A particle in a polyomino of 20 squares

· · A B C ·
D E F G H ·
I J K L M N
O P Q R S T

A to T are unit squares. Bound the lowest eigenvalue λ of the continuum −∇² in the lettered region, with ψ = 0 on its walls. Is the five-point finite-difference eigenvalue a bound here?

Bounds are rounded outwards (lower ones down, upper ones up). Gaps and percentages come from the printed bounds.

Enlarging the region lowers λ, so the enclosing 6×4 box gives λ ≥ π²(1/36 + 1/16) ≥ 0.8910. Rounding it into a disc of the same area 20 also lowers it (Faber–Krahn), so λ ≥ 2.4048²π/20 ≥ 0.9084. Along a wall-to-wall chord of length ℓ, the kinetic energy is at least π²/ℓ² per unit probability. Summed over the axis-parallel chords through a point, 1/ℓ² is 1/36 + 1/16 = 13/144 in K, L, M, Q, R and S; 1/25 + 1/16 = 41/400 in F, G and H; 1/36 + 1/9 = 5/36 in I, J, O and P; 1/25 + 1/9 = 34/225 in D and E; 1/16 + 1/9 = 25/144 in A, B and C; 1/36 + 1/4 = 5/18 in N and T. So λ ≥ 13π²/144 ≥ 0.8910.

The inscribed 5×3 rectangle DEFGHIJKLMOPQRS gives λ ≤ 34π²/225 ≤ 1.492. A better trial state mixes the normalized ground states of three rectangles, each extended by zero: u₁ on DEFGHIJKLMOPQRS (5×3, level 1.492), u₂ on ABCFGHKLMQRS (3×4, level 1.714) and u₃ on IJKLMNOPQRST (6×2, level 2.742). Where they overlap, (∫uᵢuⱼ, ∫∇uᵢ·∇uⱼ) is (0.652, 0.661) for u₁u₂; (0.770, 1.06) for u₁u₃; (0.492, 0.439) for u₂u₃. These are rounded to the safe side, and ψ = 10u₁ + 7u₂ + u₃ has ∫ψ² ≥ 263.568 and ∫|∇ψ|² ≤ 355.814, so λ ≤ 1.350.

Hersch's method gives each shared edge its own number p, and adds p∫ψ² over that edge to the energy on one side and −p∫ψ² on the other, which changes nothing in total. Each square then separates into intervals with these Robin coefficients at their ends (∞ at walls), and λ is at least the lowest square's level. The table gives each interval's two coefficients and its ground state, with rounded constants and coordinates measured within the square, and adds up the exact levels, each rounded down.

square | x ends: ground state | y ends: ground state | level ≥
A | (∞, −0.12): sin(1.49x) | (−1.33, ∞): sinh(1.03(1−y)) | 2.221 − 1.058 = 1.163
B | (0.12, 0.75): cos(0.858x − 0.14) | (−0.86, ∞): sin(0.639(1−y)) | 0.735 + 0.408 = 1.143
C | (−0.75, ∞): sin(0.845(1−x)) | (−0.85, ∞): sin(0.661(1−y)) | 0.713 + 0.436 = 1.149
D | (∞, −1): x | (−0.59, ∞): sin(1.06(1−y)) | 1.133
E | (1, −0.79): sinh(0.737x + 0.94) | (−0.36, ∞): sin(1.30(1−y)) | −0.544 + 1.692 = 1.148
F | (0.79, −0.09): cos(0.712x − 0.84) | (−0.19, 1.33): sin(0.797(1−y) + 0.54) | 0.506 + 0.635 = 1.141
G | (0.09, 0.63): cos(0.788x − 0.11) | (−0.11, 0.86): cos(0.721y + 0.15) | 0.621 + 0.520 = 1.141
H | (−0.63, ∞): sin(1.02(1−x)) | (−0.39, 0.85): sin(0.334(1−y) + 0.37) | 1.031 + 0.111 = 1.142
I | (∞, −1): x | (0.67, 0.59): cos(1.07y − 0.56) | 1.137
J | (1, −0.38): sin(0.445x + 0.42) | (0.68, 0.36): cos(0.968y − 0.61) | 0.198 + 0.937 = 1.135
K | (0.38, 0.01): cos(0.590x − 0.57) | (0.71, 0.19): cos(0.886y − 0.68) | 0.347 + 0.785 = 1.132
L | (−0.01, 0.52): cos(0.655x + 0.015) | (0.72, 0.11): cos(0.839y − 0.71) | 0.429 + 0.704 = 1.133
M | (−0.52, 1.7): sin(0.460(1−x) + 0.26) | (0.63, 0.39): cos(0.964y − 0.58) | 0.211 + 0.928 = 1.139
N | (−1.7, ∞): sinh(1.55(1−x)) | (0.62, ∞): sin(1.89(1−y)) | −2.418 + 3.564 = 1.146
O | (∞, −0.93): sin(0.455x) | (∞, −0.67): sin(0.963y) | 0.207 + 0.927 = 1.134
P | (0.93, −0.33): sin(0.494x + 0.49) | (∞, −0.68): sin(0.949y) | 0.243 + 0.900 = 1.143
Q | (0.33, 0.03): cos(0.574x − 0.52) | (∞, −0.71): sin(0.906y) | 0.329 + 0.821 = 1.150
R | (−0.03, 0.43): cos(0.584x + 0.051) | (∞, −0.72): sin(0.891y) | 0.340 + 0.794 = 1.134
S | (−0.43, 0.97): sin(0.323(1−x) + 0.32) | (∞, −0.63): sin(1.02y) | 0.104 + 1.031 = 1.135
T | (−0.97, ∞): sin(0.299(1−x)) | (∞, −0.62): sin(1.03y) | 0.089 + 1.057 = 1.146

Hence λ ≥ 1.132, set by K. Subdividing tightens this. Each row below uses the optimal p on its grid for the lower bound, and Rayleigh–Ritz with piecewise biquadratic functions for the upper one. Graded parts grow as 1:3:5:… from both ends.

parts per side | numbers p | functions | lower | upper | gap/upper | time
1 | 30 | 61 | 1.139 | 1.187 | 4.0% | 10 ms
2 equal | 140 | 281 | 1.158 | 1.182 | 2.0% | 20 ms
4 equal | 600 | 1201 | 1.168 | 1.180 | 1.0% | 70 ms
8 equal | 2480 | 4961 | 1.1741 | 1.1787 | 0.39% | 0.2 s
8 graded | 2480 | 4961 | 1.1758 | 1.1784 | 0.22% | 0.2 s
16 graded | 10080 | 20161 | 1.17754 | 1.17826 | 0.061% | 1.5 s

The certificate's 1.132 closes 83% of the gap between Faber–Krahn's 0.9084 and the upper bound 1.17826.

On a box, the five-point Laplacian always underestimates λ. On this region it gives, in floating point:

spacing | inner points | eigenvalue | verdict
1/2 | 61 | 1.19163 | too high
1/3 | 151 | 1.18866 | too high
1/4 | 281 | 1.18631 | too high
1/6 | 661 | 1.18355 | too high
1/8 | 1201 | 1.18209 | too high
1/12 | 2761 | 1.18063 | too high
1/16 | 4961 | 1.17993 | too high
1/24 | 11281 | 1.17926 | too high

So it is not a lower bound here.